Choosing moments to bound the energy of a C₂₂H₁₆ hydrocarbon with four hexagons in the Pariser–Parr–Pople model

The molecule is C₂₂H₁₆, with the SMILES C=Cc1cc2ccccc2c2c1c(C=C)cc1ccccc12. Its 22 carbons, numbered in that order, have one π orbital each, and the 25 bonds are 1–2–…–15, 16–17–…–22, 3–12, 5–10, 11–22, 13–16 and 17–22. The Hamiltonian is H = −Σ tᵢⱼhᵢⱼ + U Σ nᵢ↑nᵢ↓ + Σ Vᵢⱼ(nᵢ − 1)(nⱼ − 1), where hᵢⱼ = Σσ (c†ᵢσ cⱼσ + h.c.) hops along a bond. The hopping tᵢⱼ is 2.6 eV on 1–2 and 14–15, 2.2 eV on 2–3 and 13–14, and 2.4 eV on the other bonds, with U = 11.26 eV. The geometry is idealized as flat, with bonds of 1.4 Å, regular rings, radial bonds from the rings and 120° angles in the chains; 1–2–3–12 and 12–13–14–15 are trans. The last sum has each pair of atoms once. At r Å apart, Vᵢⱼ is Ohno's form U/√(1 + (Ur/14.4)²) rounded to 0.01 eV, which at the shortest distances gives 7.59 eV at 1.40 Å, 5.25 eV at 2.425 Å and 4.68 eV at 2.80 Å.

E₀ is the lowest energy of this finite lattice model with 22 π electrons. Which of nine families of constraints raise a lower bound on it most?

Bounds are rounded outwards (lower ones down, upper ones up), and in the table of candidates, shares between 1.5% and 2% are rounded down. Unless stated otherwise, gaps and percentages come from the printed numbers.

The Hückel levels are ±6.124, ±5.163, ±4.639, ±3.923, ±3.560, ±2.922, ±2.893, ±2.400, ±2.121, ±1.321 and ±1.227 eV, so 22 free electrons close a shell below a gap of 2.454 eV, at a total of −72.59 eV. With the interaction, the best determinant found gives E₀ ≤ −49.970 eV, and a matrix-product state of bond dimension 200 gives E₀ ≤ −53.110 eV. Their difference, 3.140 eV, serves as the correlation energy.

A ground state makes the matrix ⟨A†B⟩ positive semidefinite for A, B in any list of operators, and has ⟨A†(Σnᵢ − 22)⟩ = 0, so the least ⟨H⟩ under these conditions is a lower bound. The first list has 1, cᵢσ, nᵢ, nᵢ↑nᵢ↓, cᵢ↑cᵢ↓, the spins Sᵢ and their adjoints. Averaging over spin rotations, particle–hole conjugation and the twofold symmetry of H leaves 557 unknown moments, and the bound is −72.586 eV, which up to rounding is no better than dropping the interaction. No state has the optimal moments found. They make atom 2 empty, single and double with probabilities p₀ = 0.000, p₁ = 1.000 and p₂ = 0.000, for which Cauchy–Schwarz limits √(⟨h₁₂⟩² + ⟨h₂₃⟩²) to √(8p₁)(√p₀ + √p₂) = 0.00, yet they have √(1.843² + 0.758²) = 1.99.

At atom 3 the equations of motion are
  [c₃↑, H] = −2.2c₂↑ − 2.4c₄↑ − 2.4c₁₂↑ + 11.26n₃↓c₃↑ + φc₃↑,
  [n₃↓c₃↑, H] = 11.26n₃↓c₃↑ + φn₃↓c₃↑ − 2.2(n₃↓c₂↑ − S⁻₃c₂↓ + c†₂↓c₃↑c₃↓) − 2.4(n₃↓c₄↑ − S⁻₃c₄↓ + c†₄↓c₃↑c₃↓) − 2.4(n₃↓c₁₂↑ − S⁻₃c₁₂↓ + c†₁₂↓c₃↑c₃↓),
where φ = 7.59(n₂ − 1) + 7.59(n₄ − 1) + 7.59(n₁₂ − 1) + 5.25(n₁ − 1) + … is the potential of the other atoms.
They suggest some of these nine candidates, each taken together with adjoints, spin-rotated images and i ↔ j:
- Hubbard operators: nᵢ↓cᵢ↑ on the 22 atoms
- singlet pairs: cᵢ↑cⱼ↓ − cᵢ↓cⱼ↑ on the 25 bonds
- triplet pairs: cᵢ↑cⱼ↑ on the 25 bonds
- spin-dressed electrons: Sᶻᵢcⱼ↑ + S⁻ᵢcⱼ↓ on the 25 bonds
- charge-dressed electrons: nᵢcⱼ↑ on the 25 bonds
- pair-dressed holes: c†ⱼ↓cᵢ↑cᵢ↓ on the 25 bonds
- exchange operators: Sᵢ·Sⱼ on the 25 bonds
- assisted hops: Σσ (nᵢ,−σ − ½)c†ᵢσ cⱼσ on the 25 bonds
- three-site density matrices: ρ ⪰ 0 on the 36 connected triples

Each round tries every candidate left. The table gives the share of the remaining gap that it closes, and the best is kept. A row ends when its family is kept, and too large means over 3500 moments. Nothing tried in round 5 reaches 2%, so we stop there. Figures for sets whose bounds aren't printed use unrounded values.

candidate | round 1 | round 2 | round 3 | round 4 | round 5
Hubbard operators | 47% | 25% | 11% | 34%
singlet pairs | 24% | 10% | 7% | 13% | 0.1%
triplet pairs | 0% | 1.7% | 0% | 0% | 0%
spin-dressed electrons | 0% | 27%
charge-dressed electrons | 37% | 16% | 16%
pair-dressed holes | 26% | 15% | 3% | too large | too large
exchange operators | 0% | 0.3% | 0% | <0.1% | too large
assisted hops | 24% | 5% | 4% | too large | too large
three-site density matrices | 49%

round | added | moments | largest block | seconds for the kept set | E₀ ≥ | gap/correlation energy
1 | three-site density matrices | 1228 | 13 | 2.6 | −63.022 | 316%
2 | spin-dressed electrons | 1706 | 38 | 4.8 | −60.305 | 229%
3 | charge-dressed electrons | 2712 | 64 | 15 | −59.162 | 193%
4 | Hubbard operators | 3262 | 76 | 25 | −57.087 | 127%

The spin-dressed electrons work together with the three-site density matrices: they raise the bound by under 0.001 eV in round 1, but by 2.717 eV in round 2. Once the three-site density matrices are in, the gain from charge-dressed electrons falls from 7.160 eV to 1.589 eV. Leaving one family out of the final set multiplies its gap by 1.04 (three-site density matrices), 1.15 (spin-dressed electrons), 1.61 (charge-dressed electrons) and 1.52 (Hubbard operators).

Here are some uncertified moments of the optima found, beside the symmetry-averaged trial state's.

moment | round 1 | round 2 | round 4 | trial state
⟨n₁↑n₁↓⟩ | 0.167 | 0.172 | 0.171 | 0.168
⟨n₂↑n₂↓⟩ | 0.194 | 0.198 | 0.192 | 0.183
⟨n₃↑n₃↓⟩ | 0.125 | 0.185 | 0.207 | 0.205
⟨n₄↑n₄↓⟩ | 0.128 | 0.188 | 0.193 | 0.194
⟨n₅↑n₅↓⟩ | 0.124 | 0.175 | 0.215 | 0.217
⟨n₆↑n₆↓⟩ | 0.151 | 0.187 | 0.193 | 0.197
⟨n₇↑n₇↓⟩ | 0.162 | 0.191 | 0.198 | 0.201
⟨h₁₂⟩ | 1.723 | 1.741 | 1.767 | 1.787
⟨h₂₃⟩ | 0.833 | 0.787 | 0.712 | 0.622
⟨h₃₄⟩ | 1.288 | 1.331 | 1.357 | 1.426
⟨h₃,₁₂⟩ | 1.076 | 1.016 | 0.973 | 0.915
⟨h₄₅⟩ | 1.112 | 1.074 | 1.056 | 0.958
⟨h₅₆⟩ | 1.141 | 1.103 | 1.094 | 1.074
⟨h₅,₁₀⟩ | 1.051 | 1.046 | 1.023 | 1.102
⟨S₁·S₂⟩ | −0.404 | −0.408 | −0.420 | −0.446
⟨S₂·S₃⟩ | −0.112 | −0.080 | −0.073 | −0.058
⟨S₃·S₄⟩ | −0.371 | −0.215 | −0.248 | −0.280
⟨S₃·S₁₂⟩ | −0.301 | −0.118 | −0.127 | −0.112
⟨S₄·S₅⟩ | −0.282 | −0.137 | −0.151 | −0.124
⟨S₅·S₆⟩ | −0.260 | −0.144 | −0.166 | −0.155

With the multipliers checked in interval arithmetic, the families kept give −57.087 ≤ E₀ ≤ −53.110 eV.